The saturation field of the Hubbard model on the kagome lattice

Spin-½ electrons move on an infinite two-dimensional lattice with sites A, B and C in each cell. Each cell's bonds, with the far end's cell offset in brackets, are A–B, A–C, B–C, B–A(1,0), C–A(0,1), B–C(1,−1). Each site has four bonds.

  H = −Σ_bonds t T_ij + Σ_sites U d_i,

with T_ij = Σ_σ (c†_iσ c_jσ + h.c.), n_i = n_i↑ + n_i↓ and d_i = n_i↑ n_i↓. Here t = 1 and U = 2. There is n = 1 electron per site. A field adds −ω times the total Sᶻ. What is the least ω = ω_c at which the state with all spins up is a ground state?

Bounds are rounded outwards (lower ones down, upper ones up), and Lanczos's values of Δ up. Percentages come from the printed bounds.

A lower bound on ω_c. The polarized state cannot hop, and is an eigenstate of H with energy 0 per site. If one flipped spin changes H by Δ, a dilute gas of them wins for ω < −Δ. Apply S⁻_A − S⁻_B, summed over the cells R with phase exp(ik·R) at k = (0, π). Lanczos's recursion from this state has the diagonal elements 0, 2, 2, 2, 2 and squared couplings 12, 10, 271/30, 73559/8130. Two vectors give Δ = 1 − √(1 + 12) ≤ −2.6055, and further ones −3.3921, −3.6898 and −3.8274.
A larger basis has every configuration, up to translation, that H reaches in a few steps from a flip within one site. With 135 of them, the lowest Δ is about −3.851 at k = (0, 0), −3.896 at (0, π/2), −3.922 at (0, π), −3.904 at (π/3, −π/3), −3.928 at (2π/3, −2π/3), −3.911 at (2π/3, 2π/3) and −3.923 at (π, π/2). At k = (2π/3, −2π/3) the proved bounds are:
steps | configurations | ω_c is at least
1 | 15 | 2.8419
2 | 39 | 3.4764
3 | 81 | 3.8392
4 | 135 | 3.9283
6 | 285 | 4.0028
9 | 603 | 4.0286
11 | 885 | 4.0336
The flip can also fall apart. A hole at k = (0, 0) changes H by at most −2.0000, and a distant down electron at k = (0, 0) by at most −2.0000, so ω_c ≥ 4, which is no better.

An upper bound. Spread the terms of one cell of H − ωSᶻ − μ Σ n_i over equivalent places in a cluster operator h. The whole is then a positive sum of symmetric copies of h, so if all spins up is lowest in each, it is an exact ground state. The table has the least ω for which this was proved, with each type of term's total shared equally and with the shares optimized. All sites are equivalent. Sites are named by position, so B10 is site B of cell (1,0).
row | sites | bonds | equal weights | optimized | excess over 4.0336 | seconds
(a) | A00 B00 | 1 | 7.063 | 7.063 | 75% | <0.1
(b) | A00 B00 C00 | 3 | 4.785 | 4.785 | 19% | <0.1
(c) | A00 B00 C00 A01 | 4 | 5.968 | 4.742 | 18% | 0.1
(d) | A01 B01 C01 C10 A11 | 6 | 5.564 | 4.535 | 12% | 0.2
(e) | A01 B01 C01 A02 C10 A11 | 7 | 5.980 | 4.518 | 12% | 0.7
(f) | A01 B01 C01 A10 B10 C10 A11 | 9 | 5.642 | 4.423 | 9.7% | 3

Row (a), with sites numbered from 1 as listed, has bonds 12. At ω = 7.07 and μ = 0.48, take
  h = −6 T_12 + 6(d_1 + d_2)/2 − 1.44(n_1 + n_2)/2 − 21.21(Sᶻ_1 + Sᶻ_2)/2.
All spins up has −12.045. With Sᶻ lower by ½, 1, 3/2, … the lowest levels exceed that by about 0.02, 0.01, 10.63, 21.21. So ω_c ≤ 7.07. The table's 7.063 has a separate certificate, not shown, with less rounded coefficients.

Row (b) has bonds 12 13 23. At ω = 4.79 and μ = 0.227, take
  h = −6(T_12 + T_13 + T_23)/3 + 6(d_1 + d_2 + d_3)/3 − 0.681(n_1 + n_2 + n_3)/3 − 14.37(Sᶻ_1 + Sᶻ_2 + Sᶻ_3)/3.
All spins up has −7.866. The levels exceed that by about 0.17, 0.005, 0.009, 4.80, 9.75, 14.37. So ω_c ≤ 4.79. The table's 4.785 has a separate certificate.

Row (c) has bonds 12 13 23 34. At ω = 4.75 and μ = 0.294, take
  h = −1.937 T_12 − 3.905(T_13 + T_23)/2 − 0.158 T_34 + 3.62(d_1 + d_2)/2 + 2.295 d_3 + 0.085 d_4 − 0.349(n_1 + n_2)/2 − 0.434 n_3 − 0.099 n_4 − 9.334(Sᶻ_1 + Sᶻ_2)/2 − 4.781 Sᶻ_3 − 0.135 Sᶻ_4.
All spins up has −8.007. The levels exceed that by about 0.003, 0.006, 0.009, 0.03, 0.24, 4.89, 9.71, 14.25. So ω_c ≤ 4.75. The table's 4.742 has a separate certificate.

Row (d) has bonds 12 13 23 24 25 45. At ω = 4.54 and μ = 0.241, take
  h = −4.062(T_12 + T_23 + T_24 + T_25)/4 − 1.938(T_13 + T_45)/2 + 3.104(d_1 + d_3 + d_4 + d_5)/4 + 2.896 d_2 − 0.104(n_1 + n_3 + n_4 + n_5)/4 − 0.619 n_2 − 9.228(Sᶻ_1 + Sᶻ_3 + Sᶻ_4 + Sᶻ_5)/4 − 4.392 Sᶻ_2.
All spins up has −7.533. The levels exceed that by about 0.01, 0.003, 0.05, 0.14, 0.56, 2.39, 4.57, 6.76, 10.60, 13.62. So ω_c ≤ 4.54. The table's 4.535 has a separate certificate.

Row (f) is best, and equal weights reach only 4.785. Result: 4.0336 ≤ ω_c ≤ 4.423. So no larger complex can lie more than 0.3894 per flip below the best of the trial states. The upper bound comes from row (f), by a separate certificate that is not shown.